The mixture A₆B₄ in a one-dimensional trap, with contact forces

Six bosons A of mass 1 and four bosons B of mass 4 move in ℝ, each with p²/2m + ½mx² (ħ = ω = 1). A pair at distance r has V = 0.25δ(r) for AA, V = −0.25δ(r) for AB and V = 0.25δ(r) for BB. E is the ground-state energy.

Bounds, including those on the pairs' levels, are rounded outwards (lower ones down, upper ones up). The gap and percentages come from the printed numbers.

The total mass is 6 + 16 = 22. Post's identity makes H − 1/2 a sum of pair terms ½wp² + ½kr² + V, with k = mm′/22 and w = (m + m′)²/(22mm′). For gδ(r) the lowest level is η√(wk), where 2Γ(¾ − η/2)/Γ(¼ − η/2) = −γ and γ = g/(w³k)^¼.
pair | number | k | w | √(wk) | γ | η | level ≥
AA | 15 | 1/22 | 2/11 | 0.09091 | 1.9445 | 1.0762 | 0.0978
AB | 24 | 2/11 | 25/88 | 0.2273 | −0.98387 | −0.3235 | −0.0736
BB | 6 | 8/11 | 2/11 | 0.3636 | 0.9723 | 0.8854 | 0.3219
So E ≥ 0.5 + 15 × 0.0978 − 24 × 0.0736 + 6 × 0.3219 = 2.1320.

The internal kinetic energy of A₆ and B₄ can be reshared, since any normalized mix of pᵢ − P/N, pⱼ − P′/N′ and two species' relative momentum is conjugate to r, with P and P′ their total momenta. A share s from N bosons of total mass M gives like pairs w = 4s/M, and n unlike pairs √w = Σ√(s(N − 1)²/Mn) + √((M + M′)²/22MM′n). A gives 0.16 (was 3/11) to AA and 0.84 (was 8/11) to AB; B gives 0.59 (was 3/11) to AB and 0.41 (was 8/11) to BB (30 ms to optimize).
pair | w, rounded down | √(wk) | γ | η | level ≥
AA | 0.16 × 2/3 ≥ 0.10666 | 0.06963 | 2.901 | 1.1807 | 0.0822
AB | [√(0.84 × 25/144) + √(0.59 × 3/128) + √(11/1152)]² ≥ 0.35663 | 0.2546 | −0.8296 | −0.1528 | −0.0390
BB | 0.41 × 1/4 ≥ 0.10250 | 0.27303 | 1.4944 | 1.00284 | 0.2738
Now E ≥ 0.5 + 15 × 0.0822 − 24 × 0.0390 + 6 × 0.2738 = 2.4398.

From above take exp(−½Σar²), with a = 0.0019 for AA, 0.28 for AB and 0.44 for BB. A pair has ⟨r²⟩ = (1/2)R and ⟨δ⟩ = 1/√(πR), where R is its resistance in a network of conductances a. Modes within A have stiffness 6 × 0.0019 + 4 × 0.28 = 1.1314 and within B have stiffness 6 × 0.28 + 4 × 0.44 = 3.44. Energies are rounded up.
pair | R | (1/4)a(1/m + 1/m′) | (1/4)kR | ⟨V⟩ | all such pairs
AA | 2/1.1314 ≈ 1.768 | 0.0010 | 0.0201 | 0.1061 | 1.9080
AB | (5/6)/1.1314 + (3/4)/3.44 + 1/6.720 ≈ 1.1034 | 0.0875 | 0.0502 | −0.1342 | 0.0840
BB | 2/3.44 ≈ 0.5814 | 0.0550 | 0.1058 | 0.1850 | 2.0748
With the centre of mass, E ≤ 4.5668.

So 2.4398 ≤ E ≤ 4.5668. The gap 2.1270 is 36% of the trial state's Σ|⟨V⟩| = 5.92, and resharing closed 13% of Post's. Gaussians of the unrounded widths overshoot the reshared levels by totals of 0.8863 for AA, 0.8593 for AB and 0.3664 for BB, leaving 0.0150 for the trial state's extra kinetic energy and rounding. Attraction wins, as E is below the free 5.

Changing only AB gives:
V for AB | A's share to AB | Post | reshared | upper
0.25δ(r) | 0.65 | 8.744 | 8.759 | 10.023
−0.125δ(r) | 0.75 | 4.781 | 4.817 | 6.092
−0.5δ(r) | 0.937 | −6.340 | −4.092 | 0.983